Three Coulomb attractions of strengths 1, 1 and 4 between masses 1, 12 and 12

In the 3D continuum (ħ = 1), three particles with masses 1, 12 and 12 have
H = p₁²/2 + p₂²/24 + p₃²/24 − 1/r₁₂ − 1/r₁₃ − 4/r₂₃.
E is the bottom of the spectrum at zero total momentum, with no exchange symmetry imposed.

Final and intermediate bounds are rounded outwards (lower ones down, upper ones up), with their coefficients rounded in the safe direction and the minima after the result to the nearest. Gaps come from the printed bounds.

1. Pairs. If the momentum k is conjugate to a separation r, then ak² − g/r is a hydrogen atom, so at least −g²/(4a). A sum of such terms is at least the sum of their minima. If each particle splits its kinetic energy equally among its pairs, they get a = 13/48, 13/48, 1/24, and E ≥ −(2/(13/48) + 16/(1/24))/4 = −1272/13 ≥ −97.85.

2. Pairs at zero total momentum. Each of these momenta is conjugate to its pair's separation, and is squared using p₁ + p₂ + p₃ = 0:
k₁₂ = 0.99p₁ − p₂/100, k₁₂² = 0.99p₁² + p₂²/100 − 0.0099p₃²
k₁₃ = 0.99p₁ − p₃/100, k₁₃² = 0.99p₁² − 0.0099p₂² + p₃²/100
k₂₃ = p₂/2 − p₃/2, k₂₃² = −p₁²/4 + p₂²/2 + p₃²/2
The kinetic energy is at least 0.263k₁₂² + 0.263k₁₃² + 0.0832k₂₃², term by term:
p₁²: 0.99·0.263 + 0.99·0.263 − (1/4)·0.0832 ≤ 1/2
p₂²: 0.01·0.263 − 0.0099·0.263 + (1/2)·0.0832 ≤ 1/24
p₃²: −0.0099·0.263 + 0.01·0.263 + (1/2)·0.0832 ≤ 1/24
So E ≥ −(2/0.263 + 16/0.0832)/4 ≥ −49.98.

3. Local energy. The positive ψ = exp(−12r₁₂/13 − 12r₁₃/13 − 24r₂₃) cancels every 1/r, and by Barta's inequality E is at least the least value of
Hψ/ψ = −6/13 − 6/13 − 48 − (144/169)·cos θ₁ − (24/13)·cos θ₂ − (24/13)·cos θ₃,
where θᵢ is the triangle's angle at i. With unit vectors eᵢ along the opposite sides, taken round the triangle, Σ wᵢ cos θᵢ = w₁w₂w₃(Σ 1/wᵢ² − |Σ eᵢ/wᵢ|²)/2. Here that vector's length is at least 169/144 − 13/24 − 13/24 ≥ 0, so the cosine terms are largest on a line with particle 1 in the middle, where they give 24/13 + 24/13 − 144/169 = 480/169. So E ≥ −51.77.

4. A trial state. Any state's mean energy bounds E from above. Put r₁₂ = x + y, r₁₃ = x + z, r₂₃ = y + z, with volume r₁₂r₁₃r₂₃ dx dy dz. For the weight exp(−αx − βy − γz), let Π = αβγ. In units of 1/Π³, the overlap (the integral of 1) is 2(α + β + γ)(αβ + αγ + βγ) − 4Π, and the integral of 1/r₁₂ is 2α²β² + (α + β + γ)Π. By parts, ψ = e^(−F) has ⟨p²⟩ = ⟨∇²F⟩/2. Take ψ = exp(−r₁₂/2 − r₁₃/2 − 11r₂₃).
ψ² has (α, β, γ) = (2, 23, 23), Π = 1058 and overlap 2·48·621 − 4·1058 = 55384. 1/r₁₂ gives 2·46² + 50784 = 55016, 1/r₁₃ gives 2·46² + 50784 = 55016 and 1/r₂₃ gives 2·529² + 50784 = 610466.
Then p₁² gives (1/2)·55016 + (1/2)·55016 = 55016, p₂² gives (1/2)·55016 + 11·610466 = 6742634 and p₃² gives (1/2)·55016 + 11·610466 = 6742634. The kinetic energy is (1/2)·55016 + (1/24)·6742634 + (1/24)·6742634 = 3536365/6 and the net attraction is 55016 + 55016 + 4·610466 = 2551896.
Multiplying the exponents by λ gives ⟨H⟩ ≤ 10.642λ² − 46.076λ. At λ ≈ 2.165, E ≤ −46.076²/(4·10.642) ≤ −49.87.

Result: −49.98 ≤ E ≤ −49.87. Relative to the trial state's total binding, 49.87, the gaps are 96.2% (equal shares), 0.22% (tuned shares) and 3.8% (local energy). A large basis gives −49.91 (uncertified), 0.07 above the lower bound and 0.04 below the upper.

Since ⟨k²⟩ ≥ ⟨1/r⟩², step 2 also shows that the true ground state has Σ a(⟨1/r⟩ − g/(2a))² ≤ 49.98 − 49.87 = 0.11. Hence
⟨1/r₁₂⟩ lies within √(0.11/0.263) of 1/(2·0.263), so between 1.25 and 2.55; the trial state has 2.15.
⟨1/r₁₃⟩ lies within √(0.11/0.263) of 1/(2·0.263), so between 1.25 and 2.55; the trial state has 2.15.
⟨1/r₂₃⟩ lies within √(0.11/0.0832) of 4/(2·0.0832), so between 22.8 and 25.2; the trial state has 23.9.

Second case. Three particles with masses 1, 12 and 12 have
H = p₁²/2 + p₂²/24 + p₃²/24 − 1/r₁₂ − 2/r₁₃ − 2/r₂₃.

1. Pairs. If each particle splits its kinetic energy equally among its pairs, they get a = 13/48, 13/48, 1/24, and E ≥ −(1/(13/48) + 4/(13/48) + 4/(1/24))/4 = −372/13 ≥ −28.62.

2. Pairs at zero total momentum.
k₁₂ = 0.97p₁ − 0.03p₂, k₁₂² = 0.97p₁² + 0.03p₂² − 0.0291p₃²
k₁₃ = 0.98p₁ − p₃/50, k₁₃² = 0.98p₁² − 0.0196p₂² + p₃²/50
k₂₃ = 0.52p₂ − 0.48p₃, k₂₃² = −0.2496p₁² + 0.52p₂² + 0.48p₃²
The kinetic energy is at least 0.18k₁₂² + 0.353k₁₃² + 0.083k₂₃², term by term:
p₁²: 0.97·0.18 + 0.98·0.353 − 0.2496·0.083 ≤ 1/2
p₂²: 0.03·0.18 − 0.0196·0.353 + 0.52·0.083 ≤ 1/24
p₃²: −0.0291·0.18 + 0.02·0.353 + 0.48·0.083 ≤ 1/24
So E ≥ −(1/0.18 + 4/0.353 + 4/0.083)/4 ≥ −16.27.

3. Local energy. The positive ψ = exp(−12r₁₂/13 − 24r₁₃/13 − 12r₂₃) cancels every 1/r, and by Barta's inequality E is at least the least value of
Hψ/ψ = −6/13 − 24/13 − 12 − (288/169)·cos θ₁ − (12/13)·cos θ₂ − (24/13)·cos θ₃,
where θᵢ is the triangle's angle at i. Dropping the square leaves ((24/13)·(288/169)/(12/13) + (24/13)·(12/13)/(288/169) + (288/169)·(12/13)/(24/13))/2 = 889/338. So E ≥ −16.94.

4. A trial state. Take ψ = exp(−r₁₂/2 − r₁₃/2 − 9r₂₃/2).
ψ² has (α, β, γ) = (2, 10, 10), Π = 200 and overlap 2·22·140 − 4·200 = 5360. 1/r₁₂ gives 2·20² + 4400 = 5200, 1/r₁₃ gives 2·20² + 4400 = 5200 and 1/r₂₃ gives 2·100² + 4400 = 24400.
Then p₁² gives (1/2)·5200 + (1/2)·5200 = 5200, p₂² gives (1/2)·5200 + (9/2)·24400 = 112400 and p₃² gives (1/2)·5200 + (9/2)·24400 = 112400. The kinetic energy is (1/2)·5200 + (1/24)·112400 + (1/24)·112400 = 35900/3 and the net attraction is 5200 + 2·5200 + 2·24400 = 64400.
Multiplying the exponents by λ gives ⟨H⟩ ≤ 2.2326λ² − 12.014λ. At λ ≈ 2.691, E ≤ −12.014²/(4·2.2326) ≤ −16.16.

Result: −16.27 ≤ E ≤ −16.16. Relative to the trial state's total binding, 16.16, the gaps are 77.1% (equal shares), 0.68% (tuned shares) and 4.8% (local energy). A large basis gives −16.18 (uncertified).

Since ⟨k²⟩ ≥ ⟨1/r⟩², step 2 also shows that the true ground state has Σ a(⟨1/r⟩ − g/(2a))² ≤ 16.27 − 16.16 = 0.11. Hence
⟨1/r₁₂⟩ lies within √(0.11/0.18) of 1/(2·0.18), so between 1.99 and 3.56; the trial state has 2.61.
⟨1/r₁₃⟩ lies within √(0.11/0.353) of 2/(2·0.353), so between 2.27 and 3.40; the trial state has 2.61.
⟨1/r₂₃⟩ lies within √(0.11/0.083) of 2/(2·0.083), so between 10.8 and 13.2; the trial state has 12.3.

Third case. Three particles with masses 1, 12 and 12 have
H = p₁²/2 + p₂²/24 + p₃²/24 − 1/r₁₂ − 3/r₁₃ − 6/r₂₃.

1. Pairs. If each particle splits its kinetic energy equally among its pairs, they get a = 13/48, 13/48, 1/24, and E ≥ −(1/(13/48) + 9/(13/48) + 36/(1/24))/4 = −2928/13 ≥ −225.24.

2. Pairs at zero total momentum.
k₁₂ = 0.99p₁ − p₂/100, k₁₂² = 0.99p₁² + p₂²/100 − 0.0099p₃²
k₁₃ = 0.99p₁ − p₃/100, k₁₃² = 0.99p₁² − 0.0099p₂² + p₃²/100
k₂₃ = 0.53p₂ − 0.47p₃, k₂₃² = −0.2491p₁² + 0.53p₂² + 0.47p₃²
The kinetic energy is at least 0.136k₁₂² + 0.389k₁₃² + 0.0832k₂₃², term by term:
p₁²: 0.99·0.136 + 0.99·0.389 − 0.2491·0.0832 ≤ 1/2
p₂²: 0.01·0.136 − 0.0099·0.389 + 0.53·0.0832 ≤ 1/24
p₃²: −0.0099·0.136 + 0.01·0.389 + 0.47·0.0832 ≤ 1/24
So E ≥ −(1/0.136 + 9/0.389 + 36/0.0832)/4 ≥ −115.80.

3. Local energy. The positive ψ = exp(−12r₁₂/13 − 36r₁₃/13 − 36r₂₃) cancels every 1/r, and by Barta's inequality E is at least the least value of
Hψ/ψ = −6/13 − 54/13 − 108 − (432/169)·cos θ₁ − (36/13)·cos θ₂ − (108/13)·cos θ₃,
where θᵢ is the triangle's angle at i. Dropping the square leaves ((108/13)·(36/13)/(432/169) + (108/13)·(432/169)/(36/13) + (36/13)·(432/169)/(108/13))/2 = 2961/338. So E ≥ −121.38.

4. A trial state. Take ψ = exp(−r₁₂/2 − r₁₃/2 − 17r₂₃/2).
ψ² has (α, β, γ) = (2, 18, 18), Π = 648 and overlap 2·38·396 − 4·648 = 27504. 1/r₁₂ gives 2·36² + 24624 = 27216, 1/r₁₃ gives 2·36² + 24624 = 27216 and 1/r₂₃ gives 2·324² + 24624 = 234576.
Then p₁² gives (1/2)·27216 + (1/2)·27216 = 27216, p₂² gives (1/2)·27216 + (17/2)·234576 = 2007504 and p₃² gives (1/2)·27216 + (17/2)·234576 = 2007504. The kinetic energy is (1/2)·27216 + (1/24)·2007504 + (1/24)·2007504 = 180900 and the net attraction is 27216 + 3·27216 + 6·234576 = 1516320.
Multiplying the exponents by λ gives ⟨H⟩ ≤ 6.57723λ² − 55.1308λ. At λ ≈ 4.191, E ≤ −55.1308²/(4·6.57723) ≤ −115.52.

Result: −115.80 ≤ E ≤ −115.52. Relative to the trial state's total binding, 115.52, the gaps are 95.0% (equal shares), 0.24% (tuned shares) and 5.1% (local energy). A large basis gives −115.62 (uncertified).

In the trial state at λ = 4.191, ⟨p₁²⟩ ≈ 17.3806, ⟨p₂²⟩ ≈ 1282.02 and ⟨p₃²⟩ ≈ 1282.02. The pair terms of step 2 then average:
12: 0.136·17.3350 − 4.14712 ≈ −1.79, against the minimum −1.84
13: 0.389·17.3350 − 3·4.14712 ≈ −5.70, against the minimum −5.78
23: 0.0832·1277.69 − 6·35.7442 ≈ −108.16, against the minimum −108.17